A ladder of bounds on the lowest ¹Σg⁺, ³Σu⁺ and ¹Σu⁺ levels of He₂H₂⁴⁺ (line, R = 1.5 bohr)

Two electrons move in the continuum around fixed nuclei: He(1), H(1), H(2) and He(2) lie on a line in that order, with spacing R, where R = 1.5. In atomic units Ĥ = h₁ + h₂ + 1/r₁₂, with h = −∇²/2 − 2/r_He(1) − 1/r_H(1) − 1/r_H(2) − 2/r_He(2). Energies omit the nuclear repulsion, 1/1.5 + 2·2/1.5 + 2·2/3 + 4/4.5 ≈ 5.556. The point group is D∞h, of whose rotations about the z axis only multiples of 45° are used to sort the states. In each of the sectors ¹Σg⁺ (totally symmetric), ³Σu⁺ (transforming like z) and ¹Σu⁺, the levels are E₀ ≤ E₁ ≤ …, with each multiplet counted once. Enclose E₀.

Bounds are rounded outwards (lower ones and ρ down, upper ones up). Percentage gaps come from the printed numbers.

The simplest bound unites the centres. With the hydrogen-like g_A = −∇²/2 − 6/r_A, h = (1/3)g_He(1) + (1/6)g_H(1) + (1/6)g_H(2) + (1/3)g_He(2), so dropping the repulsion and filling each g's shells gives at least −36 for singlets (1s²) and −22.5 for triplets (1s 2s). The states of h below −0.86 are counted by the eigenvalues above 1 of its Birman–Schwinger kernel. Expanding that in 2024 Sturmians, with a bound on the rest, shows that eigenvalue number 27 is at most 0.993, so there are only 26: 6×σg + 4×σu + 3×πu + 2×πg + δg + δu + φu. Gaussian orbitals |i⟩ approximate those, and 2×σu + 2×πu + 3×σg + πg more allow for correlation. Bounds on their residuals prove h ≥ Σ eᵢ|i⟩⟨i| − 0.86(1 − P), where P projects on all 37. These are the main ones used below, with their radius about the centre of charge, their mean inverse distance from each kind of centre (which shows where they sit) and their e:

orbital | √⟨r²⟩ | ⟨1/r_He(1)⟩ | ⟨1/r_H(1)⟩ | e
1σg | 2.08 | 0.98 | 0.66 | −3.565
1σu | 2.23 | 1.08 | 0.58 | −3.505
2σg | 1.64 | 0.66 | 0.93 | −2.804
2σu | 1.92 | 0.63 | 0.89 | −2.063
3σg | 3.0 | 0.36 | 0.44 | −1.582

¹Σg⁺ has 9·10/2 (σg⊗σg) + 6·7/2 (σu⊗σu) + 5·6/2 (πu⊗πu) + 3·4/2 (πg⊗πg) + 1·2/2 (δg⊗δg) + 1·2/2 (δu⊗δu) + 1·2/2 (φu⊗φu) = 90 configurations. ³Σu⁺ has 9·6 (σg⊗σu) + 5·3 (πu⊗πg) + 1·1 (δg⊗δu) = 70 configurations. ¹Σu⁺ has 9·6 (σg⊗σu) + 5·3 (πu⊗πg) + 1·1 (δg⊗δu) = 70 configurations. Without repulsion a configuration has its bare energy, the sum of its e. A state with an electron outside P is only known to lie above −3.565 − 0.86 = −4.425, a ceiling on every bound from these orbitals. Bazley's projection restores part of the repulsion: by Cauchy–Schwarz, 1/r₁₂ is at least the operator that is (Q r₁₂ Q)⁻¹ on a set Q of configurations and 0 elsewhere, so that replacement lowers every level.

Alone in Q, a configuration is lifted by 1/⟨r₁₂⟩, which is less than its true ⟨1/r₁₂⟩, while the others stay at their bare energies. The lowest few are:

sector | configuration | bare | ⟨r₁₂⟩ | bare + 1/⟨r₁₂⟩ | ⟨1/r₁₂⟩
¹Σg⁺ | (1σg)² | −3.565 − 3.565 = −7.130 | 2.539 | −6.74 | 0.679
¹Σg⁺ | (1σu)² | −3.505 − 3.505 = −7.010 | 2.661 | −6.63 | 0.732
¹Σg⁺ | 1σg 2σg | −3.565 − 2.804 = −6.369 | 2.241 | −5.92 | 0.722
¹Σg⁺ | (2σg)² | −2.804 − 2.804 = −5.608 | 2.037 | −5.12 | 0.707
³Σu⁺ | 1σg 1σu | −3.565 − 3.505 = −7.070 | 3.985 | −6.82 | 0.269
³Σu⁺ | 1σu 2σg | −3.505 − 2.804 = −6.309 | 2.741 | −5.94 | 0.452
³Σu⁺ | 1σg 2σu | −3.565 − 2.063 = −5.628 | 2.567 | −5.24 | 0.497
³Σu⁺ | 1σu 3σg | −3.505 − 1.582 = −5.087 | 3.463 | −4.80 | 0.343
¹Σu⁺ | 1σg 1σu | −3.565 − 3.505 = −7.070 | 1.229 | −6.26 | 1.13
¹Σu⁺ | 1σu 2σg | −3.505 − 2.804 = −6.309 | 2.242 | −5.86 | 0.667
¹Σu⁺ | 1σg 2σu | −3.565 − 2.063 = −5.628 | 2.433 | −5.22 | 0.674
¹Σu⁺ | 1σu 3σg | −3.505 − 1.582 = −5.087 | 3.448 | −4.80 | 0.372

With Q made of all configurations of the lowest orbitals (56 s in all), each sector's first two levels are bounded as follows:

orbitals | size of Q in ¹Σg⁺ | E₀ ≥ | E₁ ≥ | size of Q in ³Σu⁺ | E₀ ≥ | E₁ ≥ | size of Q in ¹Σu⁺ | E₀ ≥ | E₁ ≥
1 | 1 | −7.010 | −6.737 | 0 | −7.070 | −6.309 | 0 | −7.070 | −6.309
2 | 2 | −6.823 | −6.369 | 1 | −6.820 | −6.309 | 1 | −6.309 | −6.257
3 | 4 | −6.816 | −6.245 | 2 | −6.812 | −5.920 | 2 | −6.262 | −5.783
4 | 6 | −6.815 | −6.240 | 4 | −6.810 | −5.896 | 4 | −6.251 | −5.762
8 | 8 | −6.815 | −6.235 | 5 | −6.810 | −5.896 | 5 | −6.247 | −5.762
11 | 18 | −6.814 | −6.221 | 13 | −6.810 | −5.892 | 13 | −6.233 | −5.752
18 | 28 | −6.814 | −6.219 | 19 | −6.810 | −5.891 | 19 | −6.231 | −5.750
26 | 43 | −6.814 | −6.215 | 31 | −6.809 | −5.891 | 31 | −6.228 | −5.748
32 | 62 | −6.813 | −6.200 | 48 | −6.809 | −5.887 | 48 | −6.214 | −5.734
37 | 90 | −6.813 | −6.182 | 70 | −6.809 | −5.886 | 70 | −6.196 | −5.721

For a normalized ψ of K symmetrized correlated Gaussians, λ = ⟨Ĥ⟩ is an upper bound and r = (Ĥ − λ)ψ is the residual. If λ < ρ ≤ E₁, then (Ĥ − E₀)(Ĥ − ρ) ≥ 0, which gives Temple's E₀ ≥ λ − ‖r‖²/(ρ − λ). Even with half its kinetic energy, h is certified to stay above −6.8. So with T the electrons' kinetic energy and any s > 0, Ĥ + c ≥ (T + s)/2 for c = 13.6 + s/2. Dividing the product by Ĥ + c discounts the residual's short wavelengths, and gives the weighted bound E₀ ≥ λ − μ(ρ + c)/(ρ − λ) for a certified μ ≥ 2⟨r|(T + s)⁻¹|r⟩. Both norms are rounded up far enough to cover the rounding of λ.

¹Σg⁺ has ρ = −6.182, s = 2 and c = 14.6:

K | λ | ‖r‖² | μ | Temple's bound | weighted bound | seconds
4 | −6.751 | 5.47 | 0.0980 | −16.37 | −8.201 | 0.2
8 | −6.794 | 3.44 | 0.0263 | −12.42 | −7.156 | 0.5
16 | −6.8053 | 1.73 | 0.00697 | −9.59 | −6.8995 | 1.3
32 | −6.8078 | 1.03 | 0.00117 | −8.46 | −6.8236 | 2.6
64 | −6.80829 | 0.358 | 0.000128 | −7.380 | −6.81002 | 6.8
128 | −6.808342 | 0.135 | 8.88×10⁻⁶ | −7.024 | −6.808462 | 24
256 | −6.8083449 | 0.0648 | 1.08×10⁻⁶ | −6.912 | −6.8083595 | 93

In the last row ρ − λ = 0.6263449, so the weighted bound subtracts 1.08×10⁻⁶·8.418/0.6263449 ≤ 0.0000146.

³Σu⁺ has ρ = −5.886, s = 2 and c = 14.6:

K | λ | ‖r‖² | μ | Temple's bound | weighted bound | seconds
4 | −6.751 | 5.49 | 0.0963 | −13.10 | −7.722 | 0.2
8 | −6.792 | 3.45 | 0.0247 | −10.60 | −7.030 | 0.5
16 | −6.8023 | 2.14 | 0.00532 | −9.14 | −6.8529 | 1.1
32 | −6.80429 | 0.822 | 0.000711 | −7.700 | −6.81104 | 2.4
64 | −6.804531 | 0.309 | 7.30×10⁻⁵ | −7.141 | −6.805224 | 7.2
128 | −6.8045566 | 0.0976 | 4.80×10⁻⁶ | −6.911 | −6.8046022 | 25
256 | −6.80455815 | 0.0617 | 5.07×10⁻⁷ | −6.8718 | −6.80456296 | 92

In the last row ρ − λ = 0.91855815, so the weighted bound subtracts 5.07×10⁻⁷·8.714/0.91855815 ≤ 0.00000481.

¹Σu⁺ has ρ = −5.721, s = 2 and c = 14.6:

K | λ | ‖r‖² | μ | Temple's bound | weighted bound | seconds
4 | −6.035 | 5.30 | 0.201 | −23.0 | −11.719 | 0.2
8 | −6.122 | 3.74 | 0.0759 | −15.45 | −7.803 | 0.4
16 | −6.148 | 2.04 | 0.0190 | −10.93 | −6.544 | 1
32 | −6.1556 | 1.27 | 0.00431 | −9.08 | −6.2437 | 2.2
64 | −6.1571 | 0.577 | 0.000536 | −7.49 | −6.1681 | 6.5
128 | −6.157332 | 0.176 | 4.05×10⁻⁵ | −6.561 | −6.158157 | 23
256 | −6.1573453 | 0.0715 | 3.87×10⁻⁶ | −6.322 | −6.1574241 | 87

In the last row ρ − λ = 0.4363453, so the weighted bound subtracts 3.87×10⁻⁶·8.879/0.4363453 ≤ 0.0000788.

Here are the lower bounds together. In brackets is each one's gap to the best upper bound, relative to the ionization energy (the ion's ground energy, from a separate trial function, less this level's upper bound: −3.563 + 6.808 = 3.245 for ¹Σg⁺, −3.563 + 6.804 = 3.241 for ³Σu⁺, −3.563 + 6.157 = 2.594 for ¹Σu⁺).

method | ¹Σg⁺ | ³Σu⁺ | ¹Σu⁺
united centres | −36 (900%) | −22.5 (484%) | −36 (1150%)
bare | −7.130 (9.9%) | −7.070 (8.2%) | −7.070 (35%)
Bazley, one configuration | −7.010 (6.2%) | −6.820 (0.48%) | −6.309 (5.8%)
Bazley, 37 orbitals | −6.813 (0.14%) | −6.809 (0.14%) | −6.196 (1.5%)
Temple | −6.912 (3.2%) | −6.8718 (2.1%) | −6.322 (6.3%)
weighted | −6.8083595 (0.00045%) | −6.80456296 (0.00015%) | −6.1574241 (0.0030%)
E₀ ∈ | [−6.8083595, −6.8083449] | [−6.80456296, −6.80455815] | [−6.1574241, −6.1573453]

³Σu⁺ − ¹Σg⁺ is in [0.00378194, 0.00380135], and the first row whose bound on ³Σu⁺ proves that order is "weighted". ¹Σu⁺ − ¹Σg⁺ is in [0.6509208, 0.6510142], and the first row whose bound on ¹Σu⁺ proves that order is "Bazley, one configuration". Adding at least 5.555 for the centres puts ¹Σg⁺ above −1.254, at least 2.746 above separated ground-state He⁺ + He⁺ + H⁺ + H⁺ (−2 − 2 = −4). Adding at least 5.555 for the centres puts ³Σu⁺ above −1.250, at least 2.750 above separated ground-state He⁺ + He⁺ + H⁺ + H⁺. The lowest triplet is ³Σu⁺, as the same methods give ³Σg⁺ ≥ −5.942, ³Πu ≥ −5.142, ³Πg ≥ −5.097 and at least −4.547 in every other sector. The last trial functions have these means, which are not bounds (Σ runs over the electrons, and equivalent centres are averaged):

state | kinetic energy | r₁₂ | 1/r₁₂ | Σ1/r_He(1) | Σ1/r_H(1)
¹Σg⁺ | 3.694 | 4.08 | 0.262 | 2.092 | 1.199
³Σu⁺ | 3.735 | 4.11 | 0.256 | 2.105 | 1.188
¹Σu⁺ | 2.841 | 1.94 | 0.692 | 1.696 | 1.454